Twelve bosons on Haldane's sphere at 2l = 14 with gate-screened repulsion

N = 12 bosons share the 15 orbitals of one Landau level on a sphere, a finite shell with l = 7. That is one flux quantum below the value 2l = (3/2) N − 3 of Jain's ν = 2/3 state. With n_m the number of pairs of angular momentum 2l − m (m even), and Haldane's pseudopotentials V_m as coefficients,
H = 0.8462 n₀ + 0.2712 n₂ + 0.1844 n₄ + 0.1471 n₆ + 0.1269 n₈ + 0.1154 n₁₀ + 0.109 n₁₂ + 0.1065 n₁₄.
These are the rounded values for 1/r − 1/√(r² + 100) (in units of e²/εℓ) in the n = 0 Landau level, with r the chord in magnetic lengths ℓ and radius √7. There is no neutralizing background. Bound the ground-state energy E.

Bounds are rounded outwards (lower ones down, upper ones up), and the certificate's constant down. Gaps come from the printed numbers.

The 8 numbers n_m ≥ 0 sum to 66. Spread evenly over the pair states they give 22.57, the mean energy of all 9,657,700 states. The occupations 200040000040002 of the L_z orbitals give E ≤ 17.83. An unrestricted condensate (0.1 s) gives E ≤ 19.10. The best vector in 194,668 occupation states (20 s) gives E ≤ 15.37. Gaps to the best upper bound are given as shares of the 7.20 gained below that mean.

Minimizing ⟨H⟩ over mean n_m, under conditions that every state obeys, bounds E from below. The rank-k density multipole has the square G_k = 12 + 2 Σ R_k(m) n_m ≥ 0, where the 6j symbol in R_k(m) = 15(−1)^m{7 7 14−m; 7 7 k} makes it a polynomial in x = (14 − m)(15 − m)/112 − 1: R₁ = x, R₂ = (336 x² + 3 x − 112)/221.
With G₁ alone, the minimum 11.64 has n₄ = 984/19 and n₆ = 270/19, where R₁ ≈ −0.018, −0.357 and G₁ = 0. Dually, with rounded multipliers, every V_m ≥ 0.1863 + 0.1099 R₁, and Σ R_k n_m ≥ −6, so E ≥ 66·0.1863 − 6·0.1099 ≥ 11.63.
With G₁ and G₂ alone, the minimum 13.03 has n₂ ≈ 23.04, n₄ ≈ 28.42 and n₁₄ ≈ 14.54, where R₂ ≈ −0.267, −0.507, 1.000 and G₁ = G₂ = 0. Dually, again with rounded multipliers, every V_m ≥ 0.2190 + 0.1749 R₁ + 0.0623 R₂, so E ≥ 66·0.2190 − 6·0.2372 ≥ 13.03.
With G₁, …, G₃ alone, the minimum 13.48 has n₀ ≈ 0.161, n₂ ≈ 34.71, n₈ ≈ 29.48 and n₁₀ ≈ 1.64, where R₃ ≈ 0.446, −0.461, 0.345, −0.137 and G₁ = G₂ = G₃ = 0.
With G₁, …, G₄ alone, the minimum 14.12 has n₀ ≈ 1.75, n₂ ≈ 29.57, n₆ ≈ 16.10, n₈ ≈ 13.83 and n₁₄ ≈ 4.75, where R₄ ≈ 0.258, −0.180, 0.004, −0.431, 1.000 and G₁ = G₂ = G₃ = G₄ = 0.
Each row gives the bound, and the multipole that its minimum violates most, both from unrounded n_m.
conditions | E ≥ | gap | worst multipole | time
G_k, k ≤ 1 | 11.64 | 52% | G₂ = −49 | <1 ms
G_k, k ≤ 2 | 13.03 | 33% | G₃ = −38 | <1 ms
G_k, k ≤ 3 | 13.48 | 26% | G₄ = −26 | <1 ms
G_k, k ≤ 4 | 14.12 | 17% | all ≥ 0 | <1 ms
Onsager's choice, subtracting the potential's own multipole expansion, gives 13.20 (gap 30%).

A rounded certificate for the full linear program subtracts
0.171 G₁ + 0.1327 G₂ + 0.0771 G₃ + 0.0247 G₄
from H, leaving the constant −4.8660 and pair energies ≥ 0.2876. So E ≥ 66·0.2876 − 4.8660 ≥ 14.11. The best trial state's excess of 1.26 over that sits, by unrounded values, in G₃ (38%), G₄ (22%), G₂ (18%), n₄ (14%) and G₁ (5%), with the other 3% in smaller terms. The unrounded certificate, which isn't printed, proves the stronger 14.12.

In all, 14.12 ≤ E ≤ 15.37, with the lower bound from the unrounded certificate.

The mean n_m at each optimum, and the structure factor from all the unrounded n_m (uncertified):
m | x | spread evenly | linear program | best trial
0 | 0.88 | 15.95 | 1.75 | 4.53
2 | 0.39 | 13.75 | 29.57 | 20.81
4 | −0.02 | 11.55 | 0 | 10.37
6 | −0.36 | 9.35 | 16.10 | 13.12
8 | −0.63 | 7.15 | 13.83 | 7.90
10 | −0.82 | 4.95 | 0 | 5.27
12 | −0.95 | 2.75 | 0 | 3.32
14 | −1.00 | 0.55 | 4.75 | 0.67
G_k/12 for k = 1, …, 12, linear program: 0, 0, 0, 0, 0.73, 4.68, 1.83, 2.60, 0.51, 1.73, 1.14, 3.29.
Best trial: 0.03, 0.14, 0.51, 0.91, 1.45, 2.25, 2.23, 1.75, 1.61, 1.75, 1.91, 1.85.

Adding ⟨H⟩ ≤ 15.37 and extremizing each quantity proves that every ground state has 1.74 ≤ ⟨n₀⟩ ≤ 5.04, 13.21 ≤ ⟨n₂⟩ ≤ 30.91, ⟨G₆⟩ ≤ 57.47 and G₁ ≤ 7.28. As L(L + 1) = 56 G₁, its angular momentum is L ≤ 19, out of a possible 84.